The ground-state spin of Cr₆Fe as a ring of 7

Sites 1…6 are Cr³⁺ (s = 3/2); site 7 is Fe²⁺ (s = 2). H = Σ J Sᵢ·Sⱼ over 7 bonds (model values, cm⁻¹):
J = 12 on 1–2, 2–3, 3–4, 4–5, 5–6
J = 6 on 1–7, 6–7
Without diagonalizing, which total spin from 0 to 11 has the least energy E(S)? M is the total Sᶻ.

Bounds are rounded outwards (lower ones down, upper ones up) unless marked “about”. Differences and the percentage come from the printed bounds.

Lieb–Mattis fails on the loop 1–2–3–4–5–6–7–1, with its 7 antiferromagnetic bonds. A best collinear state turns 2, 4, 6 down and frustrates 1–7, for an energy −171 + 2×18 = −135 and |M| = 2.

S(A) sums the spins on the sites A, and a ⊗ b → c gives the sizes of two spins and of their sum. In a coupled state Sᵢ acts as gᵢS(A) (projection theorem), with g = 1 at first. Joining A to B adds the energy K times the product S(A)·S(B), where K = Σ J gᵢgⱼ over the bonds between them:
  Align S(1,3) to 3: g = 1/2.
  Align S(4,6) to 3: g = 1/2.
  S(1,3) with S₂, 3 ⊗ 3/2 → 3/2: product (3.75 − 12 − 3.75)/2 = −6, K = 2×12×(1/2) = 12, energy −72; g scales by (12 − 6)/3.75 = 8/5 and −3/5.
  S(4,6) with S₅, 3 ⊗ 3/2 → 3/2: product (3.75 − 12 − 3.75)/2 = −6, K = 2×12×(1/2) = 12, energy −72; g scales by (12 − 6)/3.75 = 8/5 and −3/5.
  S(1,2,3) with S(4,5,6), 3/2 ⊗ 3/2 → 1: product (2 − 3.75 − 3.75)/2 = −2.75, K = 12×(4/5)×(4/5) = 7.68, energy −21.12; g scales by 1/2 and 1/2.
  S(1…6) with S₇, 1 ⊗ 2 → 1: product (2 − 2 − 6)/2 = −3, K = 2×6×(2/5) = 4.8, energy −14.4.
So min E ≤ −2×72 − 21.12 − 14.4 = −179.52, with S = 1. A matrix-product state certifies E(0) ≤ −202.38. Any sector with a lower bound above that is out.

Split H − 24M into solvable pieces, whose minima add up to a lower bound. M′ is a piece's own M:
  12 S₁·S₂ − 12M′ is least at 3/2 ⊗ 3/2 → 0: 12×(−3.75) − 12×0 = −45; likewise S₅·S₆
  6 S₁·S₇ − 12M′ is least at 3/2 ⊗ 2 → 3/2: 6×(−3) − 12×(3/2) = −36; likewise S₆·S₇
  12 S₂·S₃ − 12M′ is least at 3/2 ⊗ 3/2 → 0: 12×(−3.75) − 12×0 = −45; likewise S₄·S₅
  12 S₃·S₄ − 12M′ is least at 3/2 ⊗ 3/2 → 0: 12×(−3.75) − 12×0 = −45
The pieces' fields total 2×12 = 24 on every site. The sum is −2×45 − 2×36 − 2×45 − 45 = −297, so at M = S, E(S) ≥ −297 + 24S. That reaches −202.38 at S ≈ 3.94, and excludes S ≥ 4.

A moment bound minimizes ⟨H⟩ requiring only ⟨O†O⟩ ≥ 0 for spin polynomials O of a given degree (at degree 3, scalars and vectors on connected sites), and that S² acts as S(S+1) in the moments used. Optimality adds two facts about a sector's lowest state: ⟨[H, Sᵢ·Sⱼ×Sₖ]⟩ = 0, and ⟨[O, [H, O]]⟩ ≥ 0 for O = Σ c Sᵢ·Sⱼ. Certified bounds on E(S) (costs are for S = 0), with a dash where one wasn't run:
S | multiplets | degree 1 (12 moments, <0.1 s) ≥ | degree 2 (135, 0.1 s) ≥ | + optimality (135, 0.2 s) ≥ | + degree 3 (364, 0.6 s) ≥ | trial ≤
0 | 120 | −253.03 | −204.15 | −203.98 | −202.65 | −202.38
1 | 330 | −252.58 | −203.68 | −203.45 | −202.33 | −201.70
2 | 460 | −242.70 | −194.63 | – | – | –
3 | 490 | −227.85 | −179.92 | – | – | –
The spins not listed are already excluded.

Degree 1 removes none; degree 2 removes S = 2 and 3; optimality removes none; degree 3 removes S = 1. E(0) is enclosed to 0.27 cm⁻¹ (0.13% of 202.38). So the ground state has S = 0, and not the collinear 2. The lowest level of another spin lies between −202.33 + 202.38 = 0.05 and −201.7 + 202.65 = 0.95 cm⁻¹ higher. In H − hM, no higher spin crosses before h = 0.05 cm⁻¹, about 0.054 T at g = 2 (0.9337 cm⁻¹ per tesla).

Uncertified, symmetrized ⟨Sᵢ·Sⱼ⟩ at S = 0 in the last relaxation (trial state in brackets), for one bond of each symmetry class: −2.52 (−2.52) on 1–2, −3.50 (−3.50) on 1–7, −2.99 (−2.99) on 2–3, −2.36 (−2.35) on 3–4.